Choosing N-representability conditions beyond P, Q and G: 8 electrons in 7 orbitals of the singlet [CH]C=COC with its C3–H8 bond stretched to 1.95 Å

The singlet C₄H₆O (SMILES [CH]C=COC, with its heavy atoms numbered from the left), with its C3–H8 bond stretched from 1.09 to 1.95 Å. Bond lengths in Å: C1–C2 1.36; C2–C3 1.39. We keep 8 electrons in 7 localized RHF/6-31G orbitals, and freeze the other 30. Filled in the mean field: 1 = sp(O), 2 = σ(C3–H8), 3 = π(C1–C2–C3), 4 = sp(C1). Empty: 5 = p(C1), 6 = π*(C2–C3), 7 = σ*(C3–H8).

H = Σ h_pq E_pq + ½ Σ (pq|rs)(E_pq E_rs − δ_qr E_ps), where E_pq = a_p†a_q + b_p†b_q, and a and b annihilate up and down electrons. Our bounds are for this finite model, defined by these rounded integrals, with h_pq = h_qp, (pq|rs) = (qp|rs) = (rs|pq) and all others zero. Repulsion integrals under 10 were replaced by their mean field. All energies are in millihartree.
h11 = −2962, h22 = −2303, h33 = −2470, h44 = −2192, h55 = −2094, h66 = −2261, h77 = −2106, h12 = 73, h13 = −17, h14 = 10, h15 = −13, h16 = −12, h17 = −51, h23 = 25, h24 = −38, h25 = −13, h27 = −345, h34 = 31, h35 = 18, h36 = 115, h37 = 21, h46 = 50, h47 = 1, h56 = −129, h57 = −15, h67 = −1
(11|11) = 882, (11|22) = 232, (11|33) = 238, (11|44) = 167, (11|55) = 193, (11|66) = 312, (11|77) = 271, (22|22) = 489, (22|33) = 278, (22|44) = 154, (22|55) = 176, (22|66) = 339, (22|77) = 481, (33|33) = 434, (33|44) = 284, (33|55) = 339, (33|66) = 422, (33|77) = 285, (44|44) = 614, (44|55) = 503, (44|66) = 242, (44|77) = 163, (55|55) = 558, (55|66) = 285, (55|77) = 184, (66|66) = 484, (66|77) = 355, (77|77) = 505
(16|16) = 11, (17|17) = 24, (26|26) = 20, (27|27) = 164, (35|35) = 59, (36|36) = 110, (45|45) = 58, (46|46) = 16, (56|56) = 20, (67|67) = 18
(11|15) = 13, (11|16) = 32, (11|17) = 101, (11|27) = 61, (11|35) = −17, (11|36) = −48, (11|46) = −18, (11|56) = 24, (22|17) = −37, (22|25) = −12, (22|27) = 13, (22|35) = −43, (22|36) = −72, (22|37) = −11, (22|46) = −26, (22|47) = 30, (22|56) = 20, (33|12) = −12, (33|16) = −10, (33|24) = 11, (33|27) = 78, (33|35) = −47, (33|36) = 28, (33|46) = −17, (33|56) = −20, (33|67) = 10, (44|25) = 12, (44|27) = 26, (44|34) = −10, (44|35) = 83, (44|36) = 42, (44|46) = 60, (44|47) = −46, (44|56) = −12, (55|25) = 14, (55|27) = 36, (55|34) = −10, (55|35) = 81, (55|36) = 53, (55|46) = 36, (55|47) = −33, (55|56) = −17, (66|12) = −19, (66|24) = 14, (66|27) = 117, (66|35) = −65, (66|36) = −34, (66|46) = −33, (77|17) = −33, (77|25) = −12, (77|34) = 10, (77|35) = −42, (77|36) = −77, (77|37) = −10, (77|46) = −27, (77|47) = 31, (77|56) = 22
(12|27) = −24, (23|26) = −12, (23|67) = −11, (24|27) = 16, (26|37) = −11, (26|67) = 18, (27|35) = −17, (27|36) = −40, (27|46) = −12, (27|56) = 12, (34|36) = −13, (34|45) = 17, (35|46) = 22, (35|47) = −12, (36|46) = 11, (36|47) = −11, (36|56) = −42, (37|67) = −10

How cheaply can we bound the energy E of the lowest singlet to within 3? The variational 2-RDM (two-electron reduced density matrix) lower bound, or bootstrap, is a semidefinite program. Its unknowns are the one- and two-body moments (expectation values), and it minimizes ⟨H⟩ under conditions that the true state meets. The moments that it finds, the minimizer, need not be those of any state. They can be taken real, and averaged over spin rotations. We start with the sum rules ⟨N⟩ = 8, ⟨E_pq N⟩ = 8⟨E_pq⟩ and ⟨S²⟩ = 0, and with ⟨O†O⟩ ≥ 0 for every O that removes two electrons (the P condition), adds two (Q) or moves one (G). At each step we try further conditions, going on to larger ones, up to a limit, if none gains much. We shortlist them by their results, and from that list keep the cheapest that meets the target, or else the cheapest that gains at least nine tenths as much as the best.

For orbital 1, say, α1 = a1†a1, β1 = b1†b1, α1′ = 1 − α1, n1 = E11, m1 = 2 − n1, and S1 is its spin. A configuration lists the number of electrons in each orbital. The upper bound comes from a truncated configuration-interaction (CI) trial state, here multireference CISD (up to two electrons moved from 2222000 or 2022002), at −12106.58. Its main configurations, with their weights rounded down, are 2222000 85.8%, 2022002 5.6%, 2202020 1.6%, 2211110 1.6%, 2220200 1.4%, 2221010 0.78%. We build several such states with the help of full CI, which is affordable here, and pick one with a small error. Full CI also guides the search, by showing how much is left to gain. Numbers are computed in floating point unless they are called proved. Proved bounds are rounded outwards. Unproved energies and gains can be off by 1 in their last digit, as we round them so that they add up. Working uses the printed numbers, an expectation value given without working uses the unrounded moments, and a 0 may be a small number rounded.

Step 1. P, Q and G give −12124.47, which leaves a gap of 17.89. We show a few of the moments, rounded, in units of 10⁻³. We mostly pick ones that differ a lot from the trial state's, or that a test below depends on.
moment | meaning | trial state | minimizer
m4 | holes in sp(C1) | 73 | 173
m2m3 | holes in σ(C3–H8) times holes in π(C1–C2–C3) | 16 | 102
m2n6 | holes in σ(C3–H8) times electrons in π*(C2–C3) | 17 | 73
m2n7 | holes in σ(C3–H8) times electrons in σ*(C3–H8) | 254 | 288
n5n7 | electrons in p(C1) times electrons in σ*(C3–H8) | 13 | 151
S3·S7 | spin correlation of π(C1–C2–C3) and σ*(C3–H8) | 1 | 13
E53 | an electron from π(C1–C2–C3) to p(C1) | 56 | 129
Against the trial state, the minimizer changes the terms of H that move no electrons by +39.5. Among the others, it saves most on moving an electron from π(C1–C2–C3) to p(C1) (−12.6), then a pair from π(C1–C2–C3) to p(C1) (−7.2), then an electron from sp(C1) to σ*(C3–H8) (−3.8).
With K = n5 + n6 + n7 electrons excited, ⟨K(K − 1)⟩/⟨K⟩ would be 1 for double excitations alone. It is 1.08 in the trial state and 2.01 in the minimizer, whose excitations come in larger bunches.

To find the numbered tests, we scan thousands of simple inequalities at the minimizer, and pick a few that it breaks, favouring short ones with a large estimated gain.

Erdahl's T2 condition is ⟨O†O + OO†⟩ ≥ 0 for any sum O of products of a creator followed by two annihilators. The three-body terms cancel.
(1) This tests the spins and occupations of σ(C3–H8), π(C1–C2–C3) and σ*(C3–H8) with the T2 operators u = a3†a2a7 and v = b3†a2b7, writing (u,v) for ⟨u†v + vu†⟩.
(u,u) = ⟨α2α3′α7 + α2′α3α7′⟩ = ⟨α2′ − α2′α3′ − α2′α7 + α3′α7⟩ = 75 − 26 − 72 + 20 = −3, which is already impossible
(v,v) = ⟨α2β3′β7 + α2′β3β7′⟩ = ⟨α2′ − α2′β3′ − α2′β7 + β3′β7⟩ = 75 − 25 − 72 + 20 = −2, which is already impossible
(u,v) = ⟨a3†b7†b3a7⟩ = −9
For O = u + v, (O,O) = −3 + (−2) + 2(−9) = −23, which is impossible. The trial state gives 5.1. Mixing in 23/28.1 ≈ 82% of the trial state would repair it, so alone it can close at most that much of the gap.

(2) X = α6 + α7 + β7 − α2′ − β2′ takes integer values, so X(X − 1) ≥ 0.
⟨½X(X − 1)⟩ = ⟨α2′ + β2′ + α2′β2′ − α2′α6 − β2′α6 − α2′α7 − β2′α7 − α2′β7 − β2′β7 + α6α7 + α6β7 + α7β7⟩ = 75 + 75 + 67 − 15 − 21 − 72 − 72 − 72 − 72 + 12 + 16 + 68 = −11, which is impossible. The trial state gives 1.1.

T1 is like T2, but for products of three annihilators. Braces limit O to some orbitals. Three sets in braces give the orbitals for each of O's three factors. Doublet or quartet limits O to that spin. We can ask that a few orbitals have a positive reduced density matrix, with only the electron numbers and spins that the other orbitals can complete. Its higher moments are new unknowns, shared with any other condition on those orbitals.
A condition's cost is its number of Lagrange multipliers: one for an equation or inequality, and r(r + 1)/2 for each spin block with r rows, which makes 3724 for P, Q and G. Its least eigenvalue is that of its matrix at the current minimizer, in the moments' units, with a row for each distinct product of operators. Its gain is the rise in the bound when we add it and solve again. A density matrix has a row for each allowed state. Higher moments are chosen to make the least eigenvalue as large as possible, even where kept conditions share them.
To search for good orbitals for a type of condition, we estimate the gains of many choices, solve with up to three of the most promising, and list the best. Other candidates may just take the orbitals of a numbered test. In all we solve with 14 conditions, and list 8.
condition | cost | least eigenvalue | gain
(2) alone | 1 | – | 0.63
(1) alone | 1 | – | 0.43
quartet T2 on {2,4,7} | 45 | −9.3 | 0.78
T2 on {3,4,5,6}†{2,7}{2,7} | 146 | −17 | 2.11
density matrices of {2,3,7} and {3,5,6} | 210 | −1.4 | 4.44
(1) for every choice of orbitals | 210 | – | 0.44
density matrices of all pairs | 315 | −3.3 | 0.55
T1 on {5,6}{2,3,4}{3,5,6,7} | 686 | −16 | 5.40
We keep T1 on {5,6}{2,3,4}{3,5,6,7}, and the gap falls to 12.49.

Step 2. The unit is now 10⁻⁴.
moment | meaning | trial state | minimizer
m4 | holes in sp(C1) | 730 | 1429
m2m4 | holes in σ(C3–H8) times holes in sp(C1) | 104 | 1175
S4·S7 | spin correlation of sp(C1) and σ*(C3–H8) | −44 | −314
E53 | an electron from π(C1–C2–C3) to p(C1) | 556 | 1087
E53² | a pair from π(C1–C2–C3) to p(C1) | −947 | −1921
⟨K(K − 1)⟩/⟨K⟩ is 1.97, against 1.08 in the trial state.

(3) X = β4′ + α7 − α2′ takes integer values, so X(X − 1) ≥ 0.
⟨½X(X − 1)⟩ = ⟨α2′ − α2′β4′ − α2′α7 + β4′α7⟩ = 728 − 303 − 701 + 230 = −46, which is impossible. The trial state gives 16.5.

(4) This tests the amplitude for moving an electron from sp(C1) to σ*(C3–H8) with the T2 operators u = b4†a2a7 and v = b7†a2a7.
(u,u) = ⟨α2β4′α7 + α2′β4α7′⟩ = ⟨α2′ − α2′β4′ − α2′α7 + β4′α7⟩ = 728 − 303 − 701 + 230 = −46, which is already impossible
(v,v) = ⟨α2α7β7′ + α2′α7′β7⟩ = ⟨α7 − α2′α7 + α2′β7 − α7β7⟩ = 871 − 701 + 695 − 653 = 212
(u,v) = ⟨b7†b4α2′ − b7†b4α7⟩ = 36 − (−53) = 89
For O = 3u − v, (O,O) = 9(−46) + 212 − 6(89) = −736, which is impossible. The trial state gives 196.

We solve with 14 conditions, and list 9.
condition | cost | least eigenvalue | gain
density matrix of {2,4,7} | 105 | −17 | 1.18
density matrices of {2,3,7} and {3,5,6} | 210 | −5.2 | 1.83
(4) for every choice of orbitals | 210 | – | 0.48
T1 on {2,3}{2,7}{4,6,7} | 218 | −108 | 1.33
quartet T2 on {3,4,5,6} | 300 | −62 | 0.90
density matrices of all pairs | 315 | −6.2 | 0.14
density matrices of {2,4,7}, {3,4,5} and {4,5,6} | 315 | −17 | 2.50
T2 on {2,4,7} | 423 | −169 | 0.69
T2 on {2,3,4,5,6,7}†{7}{2,3,7} | 543 | −80 | 0.90
We keep the density matrices of {2,4,7}, {3,4,5} and {4,5,6}, and the gap falls to 9.99.

Step 3.
moment | meaning | trial state | minimizer
m4 | holes in sp(C1) | 730 | 1273
n5 | electrons in p(C1) | 657 | 1140
S4·S7 | spin correlation of sp(C1) and σ*(C3–H8) | −44 | −174
E53 | an electron from π(C1–C2–C3) to p(C1) | 556 | 957
E65 | an electron from p(C1) to π*(C2–C3) | 301 | 500
⟨K(K − 1)⟩/⟨K⟩ is 1.53, against 1.08 in the trial state.

We solve with 23 conditions, and list 10.
condition | cost | least eigenvalue | gain
density matrices of {2,3,7} and {3,5,6} | 210 | −3.5 | 0.70
quartet T2 on {2,3,6,7} | 300 | −42 | 0.18
density matrices of {2,3,7}, {2,5,7} and {2,6,7} | 315 | −3.5 | 0.67
density matrices of all pairs | 315 | 0.12 | 0.00
T2 on {3,5,6}†{2,7}{2,4,7} | 345 | −82 | 0.58
T1 on {4,7}{2,3,7}{2,5,6,7} | 735 | −108 | 1.71
T1 on {2,3,5,6,7} | 875 | −100 | 1.41
quartet T2 on {2,3,5,6,7} | 1275 | −84 | 0.92
T1 on {4,6,7}{2,3,5,7}{2,3,5,6,7} | 1786 | −122 | 2.79
quartet T2 on {2,3,4,5,6,7}†{3,5,6,7}{4,5,6,7} | 1830 | −86 | 1.80
We keep T1 on {4,6,7}{2,3,5,7}{2,3,5,6,7}, and the gap falls to 7.20.

Step 4.
moment | meaning | trial state | minimizer
m4 | holes in sp(C1) | 730 | 1155
n5 | electrons in p(C1) | 657 | 1038
n5n7 | electrons in p(C1) times electrons in σ*(C3–H8) | 134 | 548
E53 | an electron from π(C1–C2–C3) to p(C1) | 556 | 814
E72E63 | electrons from σ(C3–H8) to σ*(C3–H8) and from π(C1–C2–C3) to π*(C2–C3) | 870 | 1178
Against the trial state, the minimizer changes the terms of H that move no electrons by +21.9. Among the others, it saves most on moving an electron from π(C1–C2–C3) to p(C1) (−5.6), then two electrons from σ(C3–H8) and π(C1–C2–C3) to π*(C2–C3) and σ*(C3–H8) (−3.0), then an electron from p(C1) to π*(C2–C3) (−2.8).
⟨K(K − 1)⟩/⟨K⟩ is 1.35, against 1.08 in the trial state.

T2′ extends T2 by letting each of its two squares add its own single annihilators, on any of the same orbitals, to O. Three-positivity is ⟨O†O⟩ ≥ 0 for every O with terms of degree one and three, with the three-body moments as new unknowns.
We solve with 20 conditions, and list 10.
condition | cost | least eigenvalue | gain
density matrices of {1,2,3}, {1,2,4}, {1,2,5} and {1,2,7} | 420 | −0.19 | 0.07
three-positivity on {1,2,7} | 1094 | −1.6 | 0.05
quartet T2 on {3,4,5,6,7} | 1275 | −32 | 0.39
T2 on {2,3,4,5,6,7}†{2,7}{2,4,7} | 1347 | −22 | 0.10
T1 on {3,5,6}{2,3,4,5}{4,5,6,7} | 1675 | −52 | 0.85
density matrices of {3,4,5,6} and {3,4,5,7} | 1804 | −1.1 | 1.54
quartet T2 on {2,3,4,5,6,7}†{3,5,6,7}{4,5,6,7} | 1830 | −38 | 0.55
T1 on {3,5,6,7}{2,3,4,6,7}{2,4,5,6,7} | 2556 | −59 | 1.26
T1 on {2,3,4,5,6,7} | 2695 | −59 | 1.31
T2′ on {3,5,6,7}†{3,4,6}{5,6,7} | 3609 | −14 | 0.07
We keep the density matrices of {3,4,5,6} and {3,4,5,7}, and the gap falls to 5.66.

Step 5.
moment | meaning | trial state | minimizer
m4 | holes in sp(C1) | 730 | 1080
n5 | electrons in p(C1) | 657 | 939
S4·S7 | spin correlation of sp(C1) and σ*(C3–H8) | −44 | −124
E53 | an electron from π(C1–C2–C3) to p(C1) | 556 | 763
E62E73 | electrons from σ(C3–H8) to π*(C2–C3) and from π(C1–C2–C3) to σ*(C3–H8) | 574 | 814

We solve with 13 conditions, and list 10.
condition | cost | least eigenvalue | gain
density matrices of all pairs | 315 | 0.08 | 0.00
density matrices of {1,2,3}, {1,2,4}, {1,2,5} and {1,2,7} | 420 | −0.14 | 0.06
density matrix of {2,3,6,7} | 902 | −0.51 | 0.36
three-positivity on {1,2,7} | 1094 | −1.4 | 0.04
T1 on {2,3,4,5,6,7} | 2695 | −27 | 0.58
T2 on {2,3,4,5,6,7}†{2,3,7}{2,6,7} | 4236 | −12 | 0.10
all of T1 | 6958 | −28 | 0.86
T2 on {2,3,5,6,7}†{2,3,7}{2,4,5,6,7} | 10345 | −27 | 0.38
quartet T2 | 10878 | −31 | 0.62
T2 on {2,3,4,5,6,7} | 27531 | −46 | 2.09
We keep T2 on {2,3,4,5,6,7}, and the gap falls to 3.57.

Step 6.
moment | meaning | trial state | minimizer
m4 | holes in sp(C1) | 730 | 965
n5 | electrons in p(C1) | 657 | 847
n6 | electrons in π*(C2–C3) | 753 | 894
E53 | an electron from π(C1–C2–C3) to p(C1) | 556 | 684
E65 | an electron from p(C1) to π*(C2–C3) | 301 | 380

We solve with 10 conditions, and list 7.
condition | cost | least eigenvalue | gain
density matrices of {1,2,3}, {1,2,4}, {1,2,5} and {1,2,6} | 420 | −0.06 | 0.01
density matrix of {1,2,6,7} | 902 | −0.18 | 0.17
quartet T2 on {1,2,3,4,6,7} | 4095 | −2.3 | 0.02
all of T1 | 6958 | −11 | 0.23
quartet T2 | 10878 | −4.7 | 0.07
T2 on {1,2,3,4,6,7}†{1,2,3,6,7}{1,2,4,6,7} | 25005 | −8.3 | 0.10
all of T2 | 69874 | −14 | 0.84
The last addition has cut the gain of quartet T2 from 0.62 to 0.07. We keep all of T2, and the gap falls to 2.73.

These six additions cost 101996, and meet the target. Leaving out each addition in turn would lose 0.00, 0.00, 0.00, 0.06, 0.00 and 0.84. So T2 on {2,3,4,5,6,7}, the costliest that the target can spare, could now be dropped, which would save 27531 and leave a gap of 2.73. For comparison, P, Q and G would leave 5.58 with all of T1 at a cost of 6958, or 2.80 with all of T2′ at a cost of 74781.

For the conditions that we kept, the Lagrange multipliers write H as a constant plus terms with nonnegative expectation values (a sum-of-squares certificate, too long to print). Rounding them and the trial state, checking in exact arithmetic and rounding the result outwards proves −12109.31 ≤ E ≤ −12106.57.
Evaluating the certificate in the trial state shows where the remaining gap is, rounded so as to add up: 0.09 in P, 0.05 in Q, 0.14 in G, 0.01 in T1 on {4,6,7}{2,3,5,7}{2,3,5,6,7}, 0.40 in the density matrices of {3,4,5,6} and {3,4,5,7} and 2.04 in all of T2. The other conditions have under 0.01 each. Full CI gives −12108.65, so 2.07 of the gap is the trial state's own error.